The transverse-field Ising model on a heptagonal antiprism, at Γ = 1

With Pauli matrices on 14 sites, H = C − Γ Σ Xᵢ and C = Σ J ZᵢZⱼ over 28 bonds:
J = 1 on 1–2, 1–7, 2–3, 3–4, 4–5, 5–6, 6–7, 8–9, 8–14, 9–10, 10–11, 11–12, 12–13, 13–14
J = −1 on 1–8, 1–9, 2–9, 2–10, 3–10, 3–11, 4–11, 4–12, 5–12, 5–13, 6–13, 6–14, 7–8, 7–14
Bound the lowest energy E₀.

Bounds are rounded outwards (lower ones down, upper ones up), and the values g(b) are rounded down before they are summed. Errors come from the printed bounds.

C is least, −12, in 98 configurations, such as {2,5,7,8,10,12} down, which frustrates 1–8, 2–9, 3–4, 3–10, 4–12, 5–13, 7–14, 13–14. So −12 − 14×1 = −26 ≤ E₀ ≤ −14, the energy with every X = 1. Give each site half of its bonds' energy, of size at most ½Σ|J|. Xᵢ anticommutes with that, so E₀ ≥ −14×√(1² + 2²) ≥ −31.305. That ignores frustration. Sharing out only 0.25C, and bounding the rest by C's minimum, E₀ ≥ −0.75×12 − 14×√(1² + 0.5²) ≥ −24.653.

No off-diagonal element is positive, so E₀ ≥ min Hψ/ψ over configurations, for any ψ > 0 (Barta). Take ψ = r^(C/2) with r = 0.732. If flipping site i raises C by 2bᵢ, then Hψ/ψ = Σ g(bᵢ) with g(b) = −b/2 − 0.732ᵇ, which is at least −2.288 at b = 4, −1.536 at 2, −1 at 0, −0.867 at −2, −1.484 at −4. The worst configuration at each value of C:
C | configurations | down spins of the worst | Hψ/ψ
−12 | 98 | {2,5,7,8,10,12} | 2g(4) + 8g(2) + 4g(0) ≥ −20.864
−8 | 1666 | {3,5,7,8,10} | 3g(4) + 4g(2) + 5g(0) + 2g(−2) ≥ −19.742
−4 | 4592 | {1,3,5,6,8,10} | g(4) + 7g(2) + 2g(0) + 3g(−2) + g(−4) ≥ −19.125
0 | 4818 | {2,3,4,5,7,8,10} | 2g(4) + 4g(2) + 2g(0) + 4g(−2) + 2g(−4) ≥ −19.156
4 | 3066 | {1,3,4,5,6,8,10} | 6g(2) + 2g(0) + 2g(−2) + 4g(−4) ≥ −18.886
8 | 1526 | {1,3,4,5,6,8} | g(4) + 3g(2) + 2g(0) + 3g(−2) + 5g(−4) ≥ −18.917
12 | 406 | {1…5,7,8} | 2g(4) + 2g(0) + 4g(−2) + 6g(−4) ≥ −18.948
16 | 182 | {1…6,8} | 2g(2) + 2g(0) + 2g(−2) + 8g(−4) ≥ −18.678
20 | 28 | {1…6} | g(4) + 4g(−2) + 9g(−4) ≥ −19.112
28 | 2 | {1…7} | 14g(−4) ≥ −20.776
So Barta's bound is E₀ ≥ −20.864.

The eigenvector certifies −18.80998 ≤ E₀ ≤ −18.80997. It has mean X ≈ 0.72, and weight ≈ 0.41 on the 98 minima of C. Optimized Barta and Rayleigh bounds, with sizes counted after symmetry, and errors from that upper end relative to the 4.80997 that it gains below −14:
  log ψ ∝ C (1 parameter): −20.856 (43%) and −18.428 (7.9%)
  a weight per bond (2 parameters): −20.174 (28%) and −18.504 (6.4%)
  + ZᵢZⱼ at distance 2 (4 parameters): −19.379 (12%) and −18.734 (1.6%)
  + all ZᵢZⱼ (7 parameters): −19.184 (7.8%) and −18.791 (0.39%)
  + any function of each bᵢ (9 parameters): −19.042 (4.8%) and −18.798 (0.25%)
Minimizing ⟨H⟩ subject only to ⟨O†O⟩ ≥ 0 needs no enumeration. It gives −19.888 (22%; 22 moments) with O spanned by 1 and single Paulis, −19.877 (22%; 51 moments) with bond ZZ too and −18.956 (3.0%; 357 moments, 0.8 s) with all bond strings.

The two simple lower bounds at other fields, each retuned, with wC shared out among the sites and the rest bounded by C's minimum:
Γ | w | anticommutation ≥ | r | Barta ≥ | E₀ ≤
0.25 | 0.05 | −15.17 | 0.54 | −13.63 | −13.11
3 | 0.7 | −49.95 | 0.8693 | −45.57 | −43.92
10 | 1 | −142.78 | 0.9536 | −141.31 | −140.65